Temple's bound with a proved gap for an 11-site piece of the triangular lattice in the Hubbard model

The sites, with one orbital each, lie on a triangular grid:

 1   2
   3   4   5
 6   7   8   9
  10  11

The 20 nearest-neighbour bonds are 1–2–3–4–5, 6–7–8–9, 10–11, 1–3, 2–4, 3–6, 3–7, 4–7, 4–8, 5–8, 5–9, 6–10, 7–10, 7–11 and 8–11. The Hamiltonian is H = −t Σ hᵢⱼ + U Σ nᵢ↑nᵢ↓, where hᵢⱼ = Σσ (c†ᵢσ cⱼσ + h.c.) hops along a bond. Here t = 1 and U = 6, so energies are in units of t.

With four electrons and total spin 0, this finite lattice model has 1,210 multiplets, with energies E₀ ≤ E₁ ≤ …. We bound E₀ from both sides, using only products of the Hamiltonian with vectors.

Bounds are rounded outwards: lower ones (including Temple's ρ) down, and upper ones (the mean energies) up. Differences and percentages come from the printed numbers.

Temple's inequality says that a state with mean energy m and variance σ² gives E₀ ≥ m − σ²/(ρ − m), provided that m < ρ ≤ E₁. It follows from ⟨(H − E₀)(H − ρ)⟩ ≥ 0. A Ritz value for E₁ is an upper bound, so it can't serve as ρ. But the repulsion is positive, so no level Eⱼ falls as U grows, and at U = 0 all are known. The one-electron levels are −4.0885, −2.1701, −1.9861, −0.3111, −0.1390, 0.5576, 1, 1.4241, 1.4812, 2 and 2.2319. Listing their occupations from the lowest up, the free singlets begin:

level | occupations | energy
E₀ | 22 | −12.5172
E₁ | 211 | −12.3332
E₂ | 202 | −12.1492
E₃ | 2101 | −10.6582
E₄ | 21001 | −10.4861
E₅ | 2011 | −10.4742

The free E₁ gives ρ = −12.334, but at U = 6 the best trial state has m = −11.116366, which is above it. So start from E₃ ≥ −10.659 and raise U in steps, with the start and the steps planned from the numerical low spectrum up to the final U. Eⱼ ≥ x means that at most j levels lie below x, so finding i of them in a window under x leaves at most j − i below the window, there and at all larger U. Residuals verify each value to 10⁻⁴ (0.01 s in all, without the planning).

U | known | eigenvalues found below that | conclusion
5.6 | E₃ ≥ −10.659 | −10.67193 | E₂ ≥ −10.673
6 | E₂ ≥ −10.673 | −10.9157 | E₁ ≥ −10.916

So ρ = −10.916 is valid at U = 6, whereas such a chain from E₂ is estimated to end near −12.16. The trial states are Lanczos vectors grown from the free ground singlet, which has Σ⟨nᵢ↑nᵢ↓⟩ = 2×0.02488 + 2×0.03506 + 2×0.10454 + 0.02699 + 2×0.01205 + 0.04836 + 0.00356 = 0.43197, and so m ≈ −12.5172 + 6×0.43197. The tridiagonal matrix begins with −9.93, 1.02, 6.76, 1.89, 0.37 on its diagonal and 3.39, 4.35, 8.49, 5.98 beside it. Lehmann's bound is Temple's for the vector of the same Krylov space that makes it highest. Widths are shares of the 1.19 that m gains in all.

Lanczos steps | m ≥ E₀ | σ² | ρ − m | Temple | width | Lehmann | width
0 | −9.925 | 11.5 | −0.991 | no bound | – | no bound | –
1 | −10.890 | 1.42 | −0.026 | no bound | – | no bound | –
2 | −10.9768 | 0.378 | 0.0608 | −17.2 | 523% | −16.2 | 439%
3 | −11.021 | 0.183 | 0.105 | −12.77 | 147% | −12.17 | 97%
4 | −11.046 | 0.0942 | 0.130 | −11.78 | 62% | −11.46 | 35%
6 | −11.077 | 0.141 | 0.161 | −11.96 | 74% | −11.26 | 15%
8 | −11.1070 | 0.0473 | 0.1910 | −11.36 | 21% | −11.181 | 6.2%
10 | −11.1146 | 0.0114 | 0.1986 | −11.173 | 4.9% | −11.138 | 2.0%
12 | −11.116192 | 0.001223 | 0.200192 | −11.1224 | 0.52% | −11.1200 | 0.32%
15 | −11.11636 | 0.000036 | 0.20036 | −11.11654 | 0.015% | −11.11648 | 0.010%
20 | −11.116366 | 0.00000041 | 0.200366 | −11.116369 | 0.00025% | −11.116368 | 0.00017%

Taking E₀ ≈ −11.116366, after eight steps the upper bound is off by 0.0094 and Temple's by 0.24. The inequality allows the admixed states to sit at ρ, 0.200 above E₀, while their typical excitation energy σ²/(m − E₀) is 0.0473/0.0094 ≈ 5.0. Temple's last bound is −11.116369, and Lehmann's best gives −11.116368 ≤ E₀ ≤ −11.116366. This singlet is nondegenerate, with the next at least 0.200366 higher.